Squares of differential operators for a quartic dispersion

(a) On the line, with p = −i d/dx, let H = p⁴ + (1/2)px²p + 2p² + 6x². Enclose E₀, the infimum of ⟨H⟩.
(b) As in (a), with H = p⁴ + 4px²p + 2p² + 6x².
(c) As in (a), with H = p⁴ + 6px²p + 2p² + 6x².

Bounds are rounded outwards (lower ones down, upper ones up). Gaps and percentages come from the rounded numbers as printed.

(a) H is real, so take ψ real. Products are reduced by parts: ∫fψψ′ = −½∫f′ψ², ∫fψ′ψ″ = −½∫f′ψ′² and ∫fψψ″ = ∫(½f″ψ² − fψ′²).

The squares
  ‖ψ″ + (1/3)ψ‖² = ⟨p⁴ − (2/3)p² + 1/9⟩
  (1/2)‖xψ′‖² = ⟨(1/2)px²p⟩
  (8/3)‖ψ′ + (3/2)xψ‖² = ⟨(8/3)p² + 6x² − 4⟩
add up to ⟨H − 35/9⟩, so E₀ ≥ 35/9 > 3.888.

Mixing xψ′ into the squares does better:
  ‖ψ″ + (7/10)xψ′ + ψ‖² = ⟨p⁴ + (49/100)px²p − (27/10)p² + 3/10⟩
  (1/100)‖xψ′‖² = ⟨(1/100)px²p⟩
  (47/10)‖ψ′ + (53/47)xψ‖² = ⟨(47/10)p² + (2809/470)x² − 53/10⟩
  (11/470)‖xψ‖² = ⟨(11/470)x²⟩
These add up to ⟨H − 5⟩, so E₀ ≥ 5.

The state e^(−x²/2) has ⟨p⁴⟩ = 3/4, ⟨px²p⟩ = 3/4, ⟨p²⟩ = 1/2 and ⟨x²⟩ = 1/2, so E₀ ≤ 3/4 + 3/8 + 1 + 3 = 41/8 = 5.125.

So 5.000 ≤ E₀ ≤ 5.125, a gap of 2.6% of the height above the least value of H's Weyl symbol (4.85). Numerically (uncertified) E₀ ≈ 5.0974. On the same scale the lower bounds 3.888 and 5.000 miss it by 25% and 2.0%, and the upper by 0.57%.

(b) The squares
  ‖ψ″ + (1/3)ψ‖² = ⟨p⁴ − (2/3)p² + 1/9⟩
  4‖xψ′‖² = ⟨4px²p⟩
  (8/3)‖ψ′ + (3/2)xψ‖² = ⟨(8/3)p² + 6x² − 4⟩
add up to ⟨H − 35/9⟩, so E₀ ≥ 35/9 > 3.88.

Mixing xψ′ into the squares does better:
  ‖ψ″ + 2xψ′ + (3/2)ψ‖² = ⟨p⁴ + 4px²p − 5p² − 3/4⟩
  7‖ψ′ + (19/21)xψ‖² = ⟨7p² + (361/63)x² − 19/3⟩
  (17/63)‖xψ‖² = ⟨(17/63)x²⟩
These add up to ⟨H − 85/12⟩, so E₀ ≥ 85/12 > 7.08.

The state e^(−x²/2) has ⟨p⁴⟩ = 3/4, ⟨px²p⟩ = 3/4, ⟨p²⟩ = 1/2 and ⟨x²⟩ = 1/2, so E₀ ≤ 3/4 + 3 + 1 + 3 = 31/4 = 7.75.

So 7.08 ≤ E₀ ≤ 7.75, a gap of 12% of the height above the least value of H's Weyl symbol (5.60). Numerically (uncertified) E₀ ≈ 7.603. On the same scale the lower bounds 3.88 and 7.08 miss it by 66% and 9.3%, and the upper by 2.6%.

(c) The squares
  ‖ψ″ + (1/3)ψ‖² = ⟨p⁴ − (2/3)p² + 1/9⟩
  6‖xψ′‖² = ⟨6px²p⟩
  (8/3)‖ψ′ + (3/2)xψ‖² = ⟨(8/3)p² + 6x² − 4⟩
add up to ⟨H − 35/9⟩, so E₀ ≥ 35/9 > 3.88.

Mixing xψ′ into the squares does better:
  ‖ψ″ + (19/8)xψ′ + (13/8)ψ‖² = ⟨p⁴ + (361/64)px²p − (45/8)p² − 39/32⟩
  (23/64)‖xψ′ + (9/23)ψ‖² = ⟨(23/64)px²p − 63/736⟩
  (61/8)‖ψ′ + (54/61)xψ‖² = ⟨(61/8)p² + (729/122)x² − 27/4⟩
  (3/122)‖xψ‖² = ⟨(3/122)x²⟩
These add up to ⟨H − 741/92⟩, so E₀ ≥ 741/92 > 8.05.

The state e^(−x²/2) has ⟨p⁴⟩ = 3/4, ⟨px²p⟩ = 3/4, ⟨p²⟩ = 1/2 and ⟨x²⟩ = 1/2, so E₀ ≤ 3/4 + 9/2 + 1 + 3 = 37/4 = 9.25.

So 8.05 ≤ E₀ ≤ 9.25, a gap of 20% of the height above the least value of H's Weyl symbol (5.91). Numerically (uncertified) E₀ ≈ 8.910. On the same scale the lower bounds 3.88 and 8.05 miss it by 85% and 15%, and the upper by 5.8%.